Three lower bounds compared for a quadratic-plus-quartic potential in four dimensions

(a) A particle in four dimensions has H = −∇² + V with V = r⁴/20 + r²/4 (ħ²/2m = 1). E₀ is its lowest energy with angular momentum ℓ = 1. Bound E₀ by a solvable potential, by a factorization and by Temple's inequality.
(b) As in (a), with ℓ = 2.

Bounds are rounded outwards (lower ones down, upper ones up), and energy variances are rounded up. Gaps, percentages and ratios of misses come from the rounded numbers as printed.

(a) Writing ψ = rYf(r), with Y a spherical harmonic, makes f a radial function in 6 dimensions, with ∇²f = f″ + 5f′/r and weight r⁵.

The harmonic potential V₀ = 9r²/16 has levels eₙ = (3/4)(4n + 6). Since
  V − V₀ + 1/2 = r⁴/20 − 5r²/16 + 1/2 = (1/20)(r² − 25/8)² + 3/256 ≥ 0
min–max gives E₀ ≥ 9/2 − 1/2 = 4.

For real W(r), integrating ‖f′ + Wf‖² by parts gives H = A†A + U, with A = d/dr + W and U = V + div W − W², where div W = W′ + 5W/r (it is enough to treat f that vanish near r = 0). As A†A ≥ 0, E₀ ≥ inf U, and a number lies under U if the difference can be written with no negative term. With W = br² + ar, U = (1/20 − b²)r⁴ − 2abr³ + (1/4 − a²)r² + 7br + 6a, and inf U is largest near a = 0.693 and b = 0.0627. For W = r²/20 + 7r/10,
  div W = 7r/20 + 21/5 and W² = r⁴/400 + 7r³/100 + 49r²/100
  U = 19r⁴/400 − 7r³/100 − 6r²/25 + 7r/20 + 21/5
  U − 103/25 = r(r − 23/12)²(19r/400 + 269/2400) + (97/6400)(r − 9/4)² + 223r/34560 + 67/20480 ≥ 0
so E₀ ≥ 103/25 = 4.12.

Let E₁ be the next level in this sector. The harmonic potential V₀ = 16r²/25 has levels eₙ = (4/5)(4n + 6). Since
  V − V₀ + 4/5 = r⁴/20 − 39r²/100 + 4/5 = (1/20)(r² − 4)² + r²/100 ≥ 0
min–max gives E₁ ≥ 8 − 4/5 = 36/5. If E₁ ≥ ρ, then (H − E₀)(H − ρ) ≥ 0, so a state of mean energy η < ρ and variance σ² gives Temple's bounds η − σ²/(ρ − η) ≤ E₀ ≤ η.

For f = φ = e^(−5r²/12), (H − 5)f = (r⁴/20 − 4r²/9)φ. Averaging over the normalized φ², ⟨rⁿ⁺²⟩/⟨rⁿ⟩ = 3(n + 6)/5, so ⟨r²⟩ = 18/5, ⟨r⁴⟩ = 432/25, ⟨r⁶⟩ = 2592/25 and ⟨r⁸⟩ = 93312/125. Then
  (f, (H − 5)f) = ⟨r⁴/20 − 4r²/9⟩ = 108/125 − 8/5 = −92/125
  ‖(H − 5)f‖² = ⟨r⁸/400 − 2r⁶/45 + 16r⁴/81⟩ = 5832/3125 − 576/125 + 256/75 = 6296/9375
so η = 5 − 92/125 = 533/125 and σ² = 6296/9375 − (92/125)² < 0.13. Thus E₀ ≥ 533/125 − 0.13/(36/5 − 533/125) > 4.219.

So 4.219 ≤ E₀ ≤ 4.264, a gap of 1.1% of the height above the bottom of the well. Numerically (uncertified) E₀ ≈ 4.2489. On the same scale the lower bounds 4.000, 4.120 and 4.219 miss it by 5.9%, 3.0% and 0.70%, and the upper by 0.36%. Here Temple's inequality comes 0.1289/0.0299 ≈ 4.3 times closer than the factorization.

(b) Writing ψ = r²Yf(r), with Y a spherical harmonic, makes f a radial function in 8 dimensions, with ∇²f = f″ + 7f′/r and weight r⁷.

The harmonic potential V₀ = 25r²/36 has levels eₙ = (5/6)(4n + 8). Since
  V − V₀ + 80/81 = r⁴/20 − 4r²/9 + 80/81 = (1/20)(r² − 40/9)² ≥ 0
min–max gives E₀ ≥ 20/3 − 80/81 = 460/81.

For real W(r), integrating ‖f′ + Wf‖² by parts gives H = A†A + U, with A = d/dr + W and U = V + div W − W², where div W = W′ + 7W/r (it is enough to treat f that vanish near r = 0). With W = br² + ar, U = (1/20 − b²)r⁴ − 2abr³ + (1/4 − a²)r² + 9br + 8a, and inf U is largest near a = 0.727 and b = 0.0649. For W = 7r²/100 + 29r/40,
  div W = 63r/100 + 29/5 and W² = 49r⁴/10000 + 203r³/2000 + 841r²/1600
  U = 451r⁴/10000 − 203r³/2000 − 441r²/1600 + 63r/100 + 29/5
  U − 29/5 = r(r − 5/2)²(451r/10000 + 1339/36000) + (25/288)r(r − 107/50)² ≥ 0
so E₀ ≥ 29/5 = 5.8.

The harmonic potential V₀ = r² has levels eₙ = 4n + 8. Since
  V − V₀ + 17/6 = r⁴/20 − 3r²/4 + 17/6 = (1/20)(r² − 15/2)² + 1/48 ≥ 0
min–max gives E₁ ≥ 12 − 17/6 = 55/6.

For f = φ = e^(−7r²/16), (H − 7)f = (r⁴/20 − 33r²/64)φ. Averaging over the normalized φ², ⟨rⁿ⁺²⟩/⟨rⁿ⟩ = 4(n + 8)/7, so ⟨r²⟩ = 32/7, ⟨r⁴⟩ = 1280/49, ⟨r⁶⟩ = 61440/343 and ⟨r⁸⟩ = 491520/343. Then
  (f, (H − 7)f) = ⟨r⁴/20 − 33r²/64⟩ = 64/49 − 33/14 = −103/98
  ‖(H − 7)f‖² = ⟨r⁸/400 − 33r⁶/640 + 1089r⁴/4096⟩ = 6144/1715 − 3168/343 + 5445/784 = 35439/27440
so η = 7 − 103/98 = 583/98 and σ² = 35439/27440 − (103/98)² < 0.187. Thus E₀ ≥ 583/98 − 0.187/(55/6 − 583/98) > 5.890.

So 5.890 ≤ E₀ ≤ 5.949, a gap of 1.0% of the height above the bottom of the well. Numerically (uncertified) E₀ ≈ 5.9281. On the same scale the lower bounds 5.679, 5.800 and 5.890 miss it by 4.2%, 2.2% and 0.64%, and the upper by 0.35%. Here Temple's inequality comes 0.1281/0.0381 ≈ 3.4 times closer than the factorization.